Delsarte–Yudin bounds for 62 quaternionic lines on ℍP³ with the frame potential (1 − r²)⁴

N = 62 lines in quaternionic 4-space act as classical particles. Unit vectors x and y have the distance r = √(1 − |⟨x,y⟩|²). The energy E sums (1 − r²)⁴ over all 1891 pairs, and E₀ is its minimum.

Bounds are rounded outwards (lower ones down, upper ones up). Gaps come from the printed bounds.

With t = |⟨x,y⟩|², a pair has f(t) = t⁴. The zonal polynomials of ℍP³ are P₁ = (4t − 1)/3, P₂ = (15t² − 9t + 1)/7, P₃ = (55t³ − 55t² + 15t − 1)/14, P₄ = (1001t⁴ − 1430t³ + 660t² − 110t + 5)/126, … By the addition theorem, each structure factor S_k = 1 + (1/31) Σ_pairs P_k(t) is a sum of squares. For h = Σ c_k P_k,
E = 1922 c₀ − 31 h(1) + Σ_pairs (f − h) + 31 Σ_(k≥1) c_k S_k,
so E₀ ≥ 1922 c₀ − 31 h(1) if h ≤ f and c₁, c₂, … ≥ 0.

Where should h touch f? The uniform moments are ⟨t^j⟩ = 1/4, 1/12, 1/30, … If S₁ to S_m vanished, a particle's 61 partners would have Σ t^j = 62⟨t^j⟩ − 1 = 29/2, 25/6, 16/15, … up to j = m. Rule m, the Gauss or Radau quadrature for these sums, puts w partners at each root t of a polynomial. As f's derivatives are nonnegative, its Hermite interpolant there is an h ≤ f. Each has c_k ≥ 0, and proves E₀ ≥ 31 Σ w f. The last column is the rule's own 1 + Σ w P_(m+1)(t), which no real configuration can make negative. All entries are calculated from the unrounded t and w.
m | polynomial | t (w) | f(t) | lower bound | S_(m+1)
1 | 122t − 29 | 0.238 (61) | 0.003193 | 6.03 | −1.5
2 | t(87t − 25) | 0 (10.54), 0.287 (50.46) | 0, 0.006818 | 10.66 | 0.51
At m = 3, 255t² − 27t − 11 has a root outside (0, 1). Rule 2 has S₄ = 1.7, S₅ = 0.58, S₆ = 1.1, S₇ = 0.95, S₈ = 1.1, and nothing negative up to k = 14, so by duality those degrees add nothing.

For an explicit h of degree 2, round the nodes to 0, 0.3, 0.3 (doubled where h is tangent). Calculated unrounded and shown to 5 decimals, f's divided differences are
order 0: 0, 0.0081, 0.0081
order 1: 0.027, 0.108
order 2: 0.27
h = 0.027t + 0.27t(t − 0.3)
= −0.054t + 0.27t²
= 0.009 + 0.081 P₁ + 0.126 P₂.
Here f − h = t(t − 0.3)² f⁽³⁾(ξ)/6 ≥ 0, h(1) = 0.216 and E₀ ≥ 10.6.

The best of 1000 numerical descents has, numerically, 62 inequivalent sites, with t from 0.001 to 0.383. Its verified energy gives 10.66 ≤ E₀ ≤ 11.78. Relative to the upper bound, the gap is 49% at degree 1 and 9.5% at 2.

Of the remaining gap of 1.12, Σ (f − h) supplies 85.6% (all shares are uncertified, and from unrounded values). Here the trial's pairs are assigned to the relaxed optimum's nearest shell in t:
r | partners, relaxed | partners, trial | share of gap
0.844 | 50.5 | 49.39 | 57.3%
1.000 | 10.5 | 11.61 | 28.3%
The S_k supply 14.4%. Forbidding P_k at degree 2 adds the last column to the relative gap. A 0 means zero within the solvers' tolerance.
k | c_k | relaxed S_k | trial S_k | share of gap | loss
1 | 0.0759 | 0 | 0.0018 | 0.4% | 91%
2 | 0.116 | 0 | 0.043 | 14.0% | 39%

No slack term can exceed the gap, so a ground state has S₁ ≤ 1.12/(31c₁) ≤ 0.48.